Temple and Schur bounds for Mn₂Fe₂ as a butterfly

Sites 1, 2 are Mn³⁺ (s = 2); sites 3, 4 are Fe³⁺ (s = 5/2). H = Σ J Sᵢ·Sⱼ over 5 bonds (model values, cm⁻¹):
J = 24 on 1–2
J = 22 on 2–3
J = 20 on 1–3, 2–4
J = 18 on 1–4
Bound E(S), the lowest energy of total spin S, and find the ground state's spin.

Bounds are rounded outwards (lower ones down, upper ones up), and the squared elements w and the terms of Schur's sum are rounded up. Errors and differences come from the printed numbers.

With S(…) summing spins, H is H₀ = 24 S₁·S₂ + 20 S(1,2)·S(3,4) plus V = −2 S₁·S₄ + 2 S₂·S₃. If S(1,2) and S(3,4) have spins a and b, H₀ has Kambe's levels ε = 2 a(a+1) − 10 b(b+1) + 10 S(S+1) − 144. Piece by piece,
  −2 S₁·S₄ ≥ −2×2×(5/2) = −10
  2 S₂·S₃ ≥ −2×2×(5/2 + 1) = −14
So V ≥ −10 − 14 = −24.

By Weyl, a sector's nth level is at least its nth ε − 24; ρ is this bound for n = 2. Its first Kambe state has ⟨H⟩ = η ≥ E, where each bond of V adds J × projection factors × the dot product of the groups it joins. V's squared elements w to other states follow from 6j symbols, and only nonzero ones are listed. Temple gives E ≥ η − Σw/(ρ − η) if η < ρ. The Schur complement gives E ≥ L if L < ρ and Σ w/(ε − 24 − L) ≤ η − L.

S = 1, 13 multiplets: (a, b) = (4, 5) at ε = −384, (3, 4) at −300, (4, 4) at −284, (2, 3) at −232, …
  η = −384 − 2×(1/2)×(1/2)×(−24) + 2×(1/2)×(1/2)×(−24) = −384, and ρ = −324.
  To (4, 4) at −284: w = (−2 − 2)²×11/36 < 4.889
  Temple: E ≥ −384 − 4.889/60 ≥ −384.0815.
  Schur: L = −384.0643 works, as 4.889/76.0643 ≤ 0.06428 ≤ 0.0643.

S = 2, 18 multiplets: (a, b) = (3, 5) at ε = −360, (4, 5) at −344, (2, 4) at −272, (3, 4) at −260, …
  η = −360 − 2×(1/2)×(1/2)×(−18) + 2×(1/2)×(1/2)×(−18) = −360, and ρ = −368.
  To (4, 5) at −344: w = (−2 − 2)²×3/4 = 12
  To (3, 4) at −260: w = (−2 − 2)²×11/24 < 7.334
  Temple fails, as η ≥ ρ.
  Schur: L = −369.3021 works, as 12/1.3021 + 7.334/85.3021 ≤ 9.21589 + 0.08598 = 9.30187 ≤ 9.3021.

Diagonalization certifies −384.048925 ≤ E(1) ≤ −384.048924. Errors from that upper end, relative to η − E ≈ −384 + 384.048924 = 0.048924, with Schur and Ritz keeping the lowest Kambe states exactly:
  Weyl: ≥ −408 (48956%)
  Temple: ≥ −384.0815 (67%)
  1 state: ≥ −384.0643 (31%), ≤ −384 (100%)
  2 states: ≥ −384.0644 (32%), ≤ −384.0000 (100%)
  3 states: ≥ −384.048929 (0.010%), ≤ −384.048894 (0.061%)
Schur's bound holds at every size, but need not rise with it.

For other spins Weyl gives E(3) ≥ −336 from (2, 5), E(0) ≥ −328 from (4, 4), E(4) ≥ −264 from (1, 5), and no less for the rest. So S = 1 is lowest, by between −369.3021 + 384.048924 = 14.746824 and −360 + 384.048925 = 24.048925 cm⁻¹.